Moment hierarchy for the spin-3/2 Heisenberg model on the stacked square-kagome lattice, J = (1, 1, 0.5, 1)

Spins 3/2 sit on the infinite stacked square-kagome lattice (identical layers directly above each other). Its 3D cell has six sites (A1, A2, B1 to B4), and B2(0,1,0) is B2 shifted by (0,1,0) cells. Each cell's 18 bonds form four symmetry classes:
class 1, J₁ = 1: A1–B1, A1–B2(0,1,0), A1–B3, A1–B4(0,1,0), A2–B1(−1,0,0), A2–B2(−1,0,0), A2–B3, A2–B4 (in a layer, making sheets)
class 2, J₂ = 1: B1–B2, B1–B3, B2–B4, B3–B4 (in a layer, making squares)
class 3, J₃ = 0.5: A1–A1(0,0,1), A2–A2(0,0,1) (between layers, making chains)
class 4, J₄ = 1: B1–B1(0,0,1), B2–B2(0,0,1), B3–B3(0,0,1), B4–B4(0,0,1) (between layers, making chains)
H = Σ J Sᵢ·Sⱼ counts each bond once, with ħ = 1. Bound the ground-state energy per site, e.

Bounds and proved ranges are rounded outwards (lower ends down, upper ends up), and a tiny safety margin can shift even round values. Gaps and percentages come from the printed numbers.

Let c₁, c₂, c₃, c₄ be the means of ⟨S·S⟩ over each class. Then e = (4/3)c₁ + (2/3)c₂ + (1/6)c₃ + (2/3)c₄. Adding angular momenta shows 2c₃ ≥ −6 on a two-arm star (A1, A1(0,0,1), A1(0,0,−1)), 2c₄ ≥ −6 on a two-arm star (B1, B1(0,0,1), B1(0,0,−1)) and 2c₁ + c₂ ≥ −21/4 on a triangle (A1, B1, B3). Multiplying by 1/12, 1/3 and 2/3 and summing gives e ≥ −6.0000.

Any state bounds e from above. These repeat a unit along the given cell vectors, perhaps with commuting or disjoint gates on top, so that interval arithmetic can evaluate them on the infinite lattice.
optimized unit | repeated by | e ≤
twelve unentangled spins | (1,0,0) (0,1,0) (0,0,2) | −4.125 + 10⁻⁶
twelve spins with 36 commuting gates exp(−iθSᶻSᶻ), one a bond, in local axes | (1,0,0) (0,1,0) (0,0,2) | −4.4942
four 6-site clusters | (1,0,2) (1,0,−2) (0,1,2) | −4.3300
four 6-site clusters joined by eleven 2-site gates | (1,0,2) (1,0,−2) (0,1,2) | −4.4122

The matrix ⟨P†Q⟩ over any list of operators is positive semidefinite in every state. A ground state averaged over symmetries keeps its energy, so entries can be equated under translations and 16 point operations, and many vanish or coincide by spin symmetries and time reversal. Optimizing over the remaining entries, or moments, is a semidefinite program, whose dual certificate is verified in interval arithmetic. Lists are centred on A1 and B1, with 1 included, and reach is the sum of an operator's sites' distances from the centre, in bonds. For example, with A1, B1, A1(0,0,1) as sites 0 to 2, the matrix's real part, summed over components, includes
P \ Q | S₀ | S₁ | S₂ | iS₀×S₁ | iS₀×S₂
S₀ | 15/4 | c₁ | c₃ | −c₁ | −c₃
S₁ | c₁ | 15/4 | ⟨S₁·S₂⟩ | c₁ | 0
S₂ | c₃ | ⟨S₁·S₂⟩ | 15/4 | 0 | c₃
iS₀×S₁ | −c₁ | c₁ | 0 | 225/16 − c₁ − ⟨(S₀·S₁)²⟩ | (15/4)⟨S₁·S₂⟩ − Re⟨(S₀·S₁)(S₀·S₂)⟩
iS₀×S₂ | −c₃ | 0 | c₃ | (15/4)⟨S₁·S₂⟩ − Re⟨(S₀·S₁)(S₀·S₂)⟩ | 225/16 − c₃ − ⟨(S₀·S₂)²⟩

rung | operators added (how many at each centre) | moments | e ≥ | relative gap to −4.4942 | uncertified c₁, c₂, c₃, c₄ | seconds
1 | Sᵢ to reach 1 (7+7) | 13 | −6.8751 | 53% | −1.87, −1.88, −3.75, −3.75 | <0.1
2 | Sᵢ to reach 2 (25+24) | 51 | −6.8751 | 53% | −1.88, −1.87, −3.75, −3.75 | <0.1
3 | Sᵢ·Sⱼ on bonds to reach 3 (34+34) | 179 | −6.8751 | 53% | −1.88, −1.87, −3.75, −3.75 | <0.1
4 | Sᵢ×Sⱼ on bonds to reach 3 (34+34) | 393 | −4.9408 | 9.9% | −1.44, −1.29, −2.52, −2.60 | 0.2
5 | rank-2 SᵢSⱼ on bonds to reach 3 (34+34) | 393 | −4.9408 | 9.9% | −1.44, −1.29, −2.52, −2.60 | 0.2
6 | products of spins two steps apart to reach 2 (93+90) | 1188 | −4.8693 | 8.3% | −1.44, −1.28, −2.45, −2.54 | 1
7 | three-spin products to reach 2 (60+60) | 1332 | −4.8193 | 7.2% | −1.41, −1.24, −2.46, −2.55 | 2
8 | Sᵢ to reach 3 (61+60); Sᵢ·Sⱼ on bonds to reach 4 (44+42); products of spins two steps apart to reach 3 (141+144); three-spin products to reach 3 (164+164) | 4373 | −4.7658 | 6.0% | −1.38, −1.23, −2.45, −2.54 | 26
Rank 2 is the symmetric traceless part of the tensor product, and pairs two steps apart get all three products. Three-spin products live on connected triples, as Sᵢ(Sⱼ·Sₖ) and Sᵢ·(Sⱼ×Sₖ). The levels of a two-arm star require 2c₃ ≥ −6, but rungs 1, 2 and 3 have −7.50, −7.50 and −7.50. Rung 4 has −5.04. Here and below, a list inherits the bound of any list that it contains, where that is higher than its own solve gave.

Starting from rung 7's −4.8193, each group of operators is either dropped or extended by one shell, and the extensions' gains were used to choose rung 8:
operators | e ≥ if dropped | next reach (how many) | moments | e ≥ if extended
Sᵢ | −4.9780 | 3 (61+60) | 1747 | −4.8018
Sᵢ·Sⱼ on bonds | −4.8540 | 4 (44+42) | 1426 | −4.8190
Sᵢ×Sⱼ on bonds | −4.9638 | 4 (44+42) | 1512 | −4.8191
rank-2 SᵢSⱼ on bonds | −4.8193 | 4 (44+42) | 1606 | −4.8193
products of spins two steps apart | −4.8775 | 3 (141+144) | 1915 | −4.8108
three-spin products | −4.8693 | 3 (164+164) | 2704 | −4.7767
Dropping Sᵢ costs most, 0.1587 or 49% of that rung's gap. Of the extensions that were run, that of three-spin products gains most, 0.0426 or 13% of that rung's gap.

Rung 8 raises the −6.0000 worked out above to −4.7658, with a separate certificate that isn't printed. So −4.7658 ≤ e ≤ −4.4942, which is 0.3692 to 0.6408 below the unentangled state's −4.125. Minimizing and maximizing a mean under rung 7 and e ≤ −4.4942 bounds it too.
symmetry-averaged mean | rung 8, uncertified | best trial state | proved range
c₁ | −1.383 | −1.277 | −2.160 to −0.578
c₂ | −1.232 | −1.166 | −2.451 to 0.741 (valid, but the solve stopped short)
c₃ | −2.447 | −2.335 | not run
c₄ | −2.538 | −2.438 | −2.845 to −1.779
S·S on A1–B1(0,0,1) (2 steps) | 1.121 | not run | 0.335 to 1.818
S·S on A1–A1(0,0,2) (2 steps) | 2.048 | not run | ≥ −1.528
S·S on A1–B2(0,0,1) (3 steps) | −0.525 | not run | −1.870 to 1.834
S·S on A1–B1(0,0,2) (3 steps) | −1.076 | not run | not run
S·S on A1–B2(0,0,2) (4 steps) | 0.530 | not run | not run

At other values of J₄, rung 7 and a state with commuting gates, its repeating unit and angles chosen afresh for each row, give these bounds, beside the rung's uncertified means:
J₄ | e ≥ | e ≤ | relative gap | c₁ | c₂ | c₃ | c₄ | S·S on A1–B1(0,0,1)
0.25 | −3.6207 | −3.3304 | 8.7% | −1.39 | −1.55 | −2.28 | −2.11 | 1.02
0.5 | −3.9957 | −3.6681 | 8.9% | −1.40 | −1.42 | −2.36 | −2.36 | 1.08
0.75 | −4.3996 | −4.0614 | 8.3% | −1.41 | −1.32 | −2.42 | −2.48 | 1.12
1.25 | −5.2495 | −4.9041 | 7.0% | −1.41 | −1.18 | −2.50 | −2.61 | 1.17
1.5 | −5.6872 | −5.3201 | 6.9% | −1.40 | −1.12 | −2.53 | −2.64 | 1.18
2 | −6.5783 | −6.1641 | 6.7% | −1.40 | −1.04 | −2.57 | −2.70 | 1.20